Quenched free energy of a disordered frustrated Ising chain

Ising spins ± sit on an infinite chain. A step adds a spin, with weight x if it equals the last one, times y if it differs from the one before that. Steps are independently of type A with (x, y) = (1, 6) or B with (x, y) = (4, 4), equally likely. Bound γ = lim ⟨ln Z⟩/N = −βf per step.

Bounds are rounded outwards (lower ones down, upper ones up), as are the least and greatest ratios below. Gaps come from the printed numbers.

The state is the last two spins, equal or not. From the old state (row) to the new (column), the transfer matrices are A = [1 6; 6 1] and B = [4 4; 16 1].

By Jensen, averaging Z itself bounds γ from above: (1/2)A + (1/2)B = [5 10; 22 2]/2 has the characteristic polynomial 2λ² − 7λ − 105 and top eigenvalue (7 + √889)/4 ≈ 9.2040, so γ ≤ 2.2197. Multiplying each type's matrix by some c > 0 only adds ⟨ln c⟩ to γ, but can improve this annealed bound (Morita). Annealing shifts the types' frequencies to 0.404 and 0.596, and c = (3, 2) counters that. It gives [11 26; 50 5]/2, with eigenvalue (8 + √1309)/2 ≈ 22.0901, and subtracting (1/2) ln 3 + (1/2) ln 2 leaves γ ≤ 2.1993. Such weights on runs of 2, 3 and 4 steps give 2.1971, 2.19635 and 2.19612. From below, ln Z is convex in the entries' logarithms, so each entry may be replaced by its geometric mean: [2 4.89898; 9.79796 1] has eigenvalue 8.4462, and γ ≥ 2.1337.

End the product of matrices with the column e = (1, 1), which doesn't change γ. A step M after the k steps W multiplies Z by a weighted mean of the ratios of WMe's components to We's, whatever came earlier. So the mean logarithms of the least and greatest ratio bound γ.
k = 0: Ae = (7, 7): 7; Be = (8, 17): 8 to 17. So (1/2) ln 7 + (1/2) ln 8 ≤ γ ≤ (1/2) ln 7 + (1/2) ln 17, or 2.012 ≤ γ ≤ 2.390.
k = 1: AAe = (49, 49): 7; ABe = (110, 65): 65/7 to 110/7; BAe = (56, 119): 7; BBe = (100, 145): 145/17 to 25/2. So (1/2) ln 7 + (1/4) ln(65/7) + (1/4) ln(145/17) ≤ γ ≤ (1/2) ln 7 + (1/4) ln(110/7) + (1/4) ln(25/2), or 2.065 ≤ γ ≤ 2.294.
k = 2: AAAe = (343, 343): 7; AABe = (500, 725): 500/49 to 725/49; ABAe = (770, 455): 7; ABBe = (970, 745): 97/11 to 149/13; BAAe = (392, 833): 7; BABe = (700, 1825): 25/2 to 15.337; BBAe = (700, 1015): 7; BBBe = (980, 1745): 49/5 to 349/29. The unrounded ratios give 2.136 ≤ γ ≤ 2.267.
k = 3: AAAAe = (2401, 2401): 7; AAABe = (4850, 3725): 10.860 to 14.140; AABAe = (3500, 5075): 7; AABBe = (5440, 6565): 9.055 to 272/25; ABAAe = (5390, 3185): 7; ABABe = (11650, 6025): 1205/91 to 1165/77; ABBAe = (6790, 5215): 7; ABBBe = (11450, 7625): 10.234 to 1145/97; BAAAe = (2744, 5831): 7; BAABe = (4900, 8725): 10.474 to 25/2; BABAe = (4900, 12775): 7; BABBe = (6860, 16265): 8.912 to 49/5; BBAAe = (4900, 7105): 7; BBABe = (10100, 13025): 12.832 to 101/7; BBBAe = (6860, 12215): 7; BBBBe = (10900, 17425): 9.985 to 545/49. The unrounded ratios give 2.153 ≤ γ ≤ 2.230.

Gaps are relative to the plain annealed bound's excess over the last row's midpoint, 0.0237.
k | sequences | γ ≥ | γ ≤ | gap | time
3 | 16 | 2.153 | 2.230 | 325% | <0.01 s
4 | 32 | 2.176 | 2.221 | 190% | <0.01 s
5 | 64 | 2.181 | 2.208 | 114% | <0.01 s
6 | 128 | 2.189 | 2.205 | 68% | <0.01 s
7 | 256 | 2.1912 | 2.1999 | 37% | <0.01 s
8 | 512 | 2.1937 | 2.1988 | 22% | <0.01 s
10 | 2,048 | 2.1952 | 2.1970 | 7.6% | 0.01 s
12 | 8,192 | 2.19573 | 2.19631 | 2.4% | 0.05 s
14 | 32,768 | 2.19589 | 2.19610 | 0.89% | 0.2 s
16 | 131,072 | 2.195956 | 2.196022 | 0.28% | 0.7 s
18 | 524,288 | 2.195975 | 2.195998 | 0.097% | 3 s

The periodic chain AB = [100 10; 40 25] grows at 2.3270 per step, above γ. Long pure stretches, with eigenvalues 7 and (5 + √265)/2, give 2.1552, below γ.